Quantum free energy of scalar vibrations on the bilayer Lieb lattice with two types of bond at T = 1/2

The infinite bilayer Lieb lattice has sites A to F in each cell (r₁,r₂). With a bare letter meaning cell 0, the bonds of type 1 are the translates of A–B, A–C, A–C(−1,0), A–E, A–E(0,−1), B–D, B–D(−1,0), B–F and B–F(0,−1); those of type 2 are the translates of C–D and E–F. Each site has one displacement u, with mass 1. Bonds have energy ½κ(u − u′)², with κ = 2 on type 1 and 1 on type 2. With ħ and Boltzmann's constant 1, bound W, the excess of the quantum over the classical free energy per mode.

Bounds are rounded outwards (lower ones down, upper ones up), and the gaps between them come from the printed numbers. The factor by which the site weights grow is rounded up to a multiple of 1/2.

W is the mean of g = T ln(sinh y/y), y = √x, over the eigenvalues x = ω² of D, the matrix of force constants. As a sum of T ln(1 + x/ν²) over Matsubara frequencies ν, g(x) has derivatives of alternating sign. The absolute entries of D map the site weights (7, 7, 3, 3, 3, 3) to (108, 108, 46, 46, 46, 46), at most 31/2 times as much, so x ≤ 31/2.

Summing the squares in a row of Dᵏ gives the diagonal of D²ᵏ.
At A and B, D²: 10² + 5×2² = 120; D⁴: 120² + 40² + 4×30² + 4×6² + 4×4² = 19808; D⁶: 1520² + 688² + 4×404² + 4×140² + 4×100² + 4×20² + 12×8² = 3557376.
At C, D, E and F, D²: 5² + 2×2² + 1² = 34; D⁴: 34² + 2×30² + 10² + 2×6² + 6×4² = 3224; D⁶: 2×404² + 300² + 2×140² + 108² + 6×80² + 6×16² + 6×8² = 507616.

For k = 0, 1, …, the moments mₖ = ⟨xᵏ⟩ begin 1, 20/3, 188/3, 2120/3, 8752, 341600/3, 4572608/3, 62349440/3. The means of (31/2 − x)xᵏ begin 53/6, 122/3, 794/3, 6604/3, 65368/3, 722192/3.

A Gauss, Radau or Lobatto rule replaces the spectrum by a few weighted nodes with the same moments up to order K, fixing none, one or both ends of x's range as nodes. The others are the roots of a polynomial that is orthogonal under the weight which vanishes at those ends. The rule integrates a Hermite interpolant of g, whose remainder has one sign, so rules with a node at 0 give lower bounds and the others upper bounds.
K = 1: Lobatto gives (53/93) g(0) + (40/93) g(31/2), so W ≥ 0.402.
   Gauss gives g(20/3), so W ≤ 0.468.
K = 2: Radau gives (41/141) g(0) + (100/141) g(47/5), so W ≥ 0.4433.
   Radau gives 0.810678 g(244/53) + (656/3465) g(31/2) ≈ 0.27371 + 0.17731, so W ≤ 0.4511.
K = 3: Lobatto gives 0.1668 g(0) + 0.6949 g(397/61) + 0.1383 g(31/2) ≈ 0 + 0.3180 + 0.1295, so W ≥ 0.4475.
   Gauss, from the roots of 41x² − 650x + 1764, gives 0.64156 g(3.4760) + 0.35844 g(12.378) ≈ 0.1681 + 0.2807, so W ≤ 0.4488.
K = 4: Radau, from the roots of 63x² − 1130x + 3944, gives (269/2958) g(0) + 0.630509 g(4.74612) + 0.278551 g(13.1904) ≈ 0 + 0.21874 + 0.22956, so W ≥ 0.44830.
   Radau, from the roots of 6157x² − 78138x + 175252, gives 0.52868 g(2.9102) + 0.380713 g(9.78072) + 0.09061 g(31/2) ≈ 0.11767 + 0.24597 + 0.08486, so W ≤ 0.44850.
K = 5: Lobatto, from the roots of 43813x² − 682830x + 2072344, gives 0.06641 g(0) + 0.584920 g(4.12866) + 0.285066 g(11.4564) + 0.063606 g(31/2) ≈ 0 + 0.179118 + 0.209689 + 0.059569, so W ≥ 0.448376.
   Gauss, from the roots of 1883x³ − 42430x² + 255104x − 372400, gives 0.3513418 g(2.16368) + 0.4240176 g(6.67407) + 0.2246406 g(13.6954) ≈ 0.059321 + 0.198322 + 0.190770, so W ≤ 0.448413.
K = 6: Radau, from the roots of 23275x³ − 614684x² + 4771540x − 10251392, gives 0.05011 g(0) + 0.5058644 g(3.563791) + 0.261671 g(8.79733) + 0.1823586 g(14.04850) ≈ 0 + 0.1355845 + 0.1547786 + 0.1580295, so W ≥ 0.448392.
   Radau, from the roots of 1066563x³ − 20673982x² + 101865312x − 115321072, gives 0.2338875 g(1.62050) + 0.4781428 g(5.39443) + 0.2411821 g(12.3688) + 0.04678761 g(31/2) ≈ 0.030035 + 0.185784 + 0.188763 + 0.043818, so W ≤ 0.448400.

Gaps are relative to the last row's midpoint, W ≈ 0.448.
K | W ≥ | W ≤ | gap/W
6 | 0.4483926 | 0.4483999 | 0.0016%
7 | 0.4483954 | 0.4483970 | 0.00036%
8 | 0.44839628 | 0.44839656 | 6.3×10⁻⁵%
These rules and 20 exact moments took 0.09 s. The Wigner–Kirkwood series begins 5/9 − 47/270 + 212/1701 − 547/4725 ≈ 0.3903. Over a range of T, K = 8 gives:
T | W ≥ | W ≤
2 | 0.136284 | 0.136285
1 | 0.259194 | 0.259195
1/2 | 0.448396 | 0.448397
1/4 | 0.666500 | 0.666559
1/8 | 0.85569 | 0.85645

Doubling the mass of every D changes the moments to 1, 25/4, 1393/24, 10405/16, 764353/96, …, and K = 8 then gives 0.42143098 ≤ W′ ≤ 0.42143126. The reduced isotopic partition-function ratio r per D has ln r = 6(W − W′)/T, so 0.3235802 ≤ ln r ≤ 0.3235870, where Bigeleisen and Mayer's first-order formula gives 0.417.